Four electrons in a triple well, in one dimension

Four electrons (ħ = m = 1) move in the continuum on the whole line, in the potential v(x) = −5/cosh²((x + 2.5)/0.75) − 5/cosh²(x/0.75) − 5/cosh²((x − 2.5)/0.75). They have the softened Coulomb repulsion w(r) = 0.5/√(r² + 0.0625). E is the lowest singlet, and E′ the lowest triplet.

Bounds, including those on v and orbital energies, are rounded outwards (lower ones down, upper ones up). Gaps come from the printed numbers.

Cutting the line at ±10 with Neumann conditions can only lower E, and v ≥ −0.001 outside. With one, two, three or four electrons out there, their repulsion dropped and the rest bounded as below, the energy is at least −9.564 − 0.001 = −9.565, −6.644 − 2 × 0.001 = −6.646, −3.450 − 3 × 0.001 = −3.453 or −4 × 0.001 = −0.004. So a lower bound for |x| < 10 holds on the whole line, up to −9.565.

Inside the cuts, orbitals 1 to 6 have energies of at least −3.450, −3.346, −3.281, −1.249, −0.838, −0.332. Dropping w gives E ≥ −2 × 3.450 − 2 × 3.346 = −13.592.

A preliminary trial state gives E ≤ −11.55. Bazley's inequality w ≥ P[P(w + c)⁻¹P]⁻¹P − c holds for any projection P and shift c > 0. If P keeps the orbital products with energy under the cutoff −11.55 + 6c, all others stay at or above −11.55, and a finite matrix gives the bound. Projected singly, the pairs in the orbitals (1,1,2,2), even or odd under exchange, would trade means for harmonic means:
pair | number | ⟨w⟩ | 1/⟨1/(w + 0.02)⟩ − 0.02
(1,1) even | 1 | 0.638 | 0.309
(1,2) odd | 3 | 0.351 − 0.174 ≈ 0.177 | 0.152
(1,2) even | 1 | 0.351 + 0.174 ≈ 0.525 | 0.283
(2,2) even | 1 | 0.607 | 0.193
First order is about −13.592 + 0.638 + 3 × 0.177 + 0.525 + 0.607 ≈ −11.291. The cutoff −11.43 keeps seven singlets and gives −11.818. The best trial state's main configurations in the first eight orbitals have these uncertified weights.
orbitals | energy | in that matrix's lowest state | in the best trial state
(1,1,2,2) | −2 × 3.450 − 2 × 3.346 = −13.592 | 0.7881 | 0.7709
(1,1,3,3) | −2 × 3.450 − 2 × 3.281 = −13.462 | 0.0986 | 0.1132
(2,2,3,3) | −2 × 3.346 − 2 × 3.281 = −13.254 | 0.1047 | 0.1004
(1,2,2,3) | −3.450 − 2 × 3.346 − 3.281 = −13.423 | 0.0079 | 0.0039
(1,1,2,6) | −2 × 3.450 − 3.346 − 0.332 = −10.578 | left out | 0.0018
(1,2,3,4) | −3.450 − 3.346 − 3.281 − 1.249 = −11.326 | left out | 0.0013
(1,1,3,5) | −2 × 3.450 − 3.281 − 0.838 = −11.019 | left out | 0.0009
all others | – | 0.0007 | 0.0076

Rayleigh–Ritz with walls at ±10 gives upper bounds, and gaps are relative to w's effect, 2.02.
c | cutoff | Neumann states | lower | upper | gap | time
0.02 | −11.43 | 7 | −11.82 | −11.53 | 14% | 30 ms
0.15 | −10.65 | 22 | −11.76 | −11.53 | 11% | 30 ms
0.3 | −9.75 | 59 | −11.72 | −11.54 | 8.9% | 40 ms
0.7 | −7.35 | 242 | −11.645 | −11.568 | 3.8% | 0.098 s
1 | −5.55 | 689 | −11.623 | −11.572 | 2.5% | 0.29 s
So −11.623 ≤ E ≤ −11.572. Removing electrons in turn (the least spin is lowest, by Lieb–Mattis) leaves three electrons in [−9.56379, −9.56284], costing 2.00821 to 2.06016, then two electrons in [−6.64335, −6.64333], costing 2.91949 to 2.92046, then one electron in [−3.44931, −3.44929], costing 3.19402 to 3.19406.

The same method encloses the other states.
state | bound without w (inside the cuts) | main orbitals and weight | lower | upper | minus E
lowest triplet | −13.527 | (1,1,2,3), 91% | −11.598 | −11.548 | [−0.026, 0.075]
lowest quintet | −11.326 | (1,2,3,4), 98% | −9.8594 | −9.8523 | [1.7126, 1.7707]

Other repulsions give:
w | E | E′ − E (≥ 0 by Lieb–Mattis)
0.05/√(r² + 0.0625) | [−13.3701, −13.3684] | [0.0452, 0.0483]
0.125/√(r² + 0.0625) | [−13.0624, −13.0549] | [0.0283, 0.0427]
0.25/√(r² + 0.0625) | [−12.572, −12.549] | [0.006, 0.051]
0.75/√(r² + 0.0625) | [−10.73, −10.62] | [0, 0.14]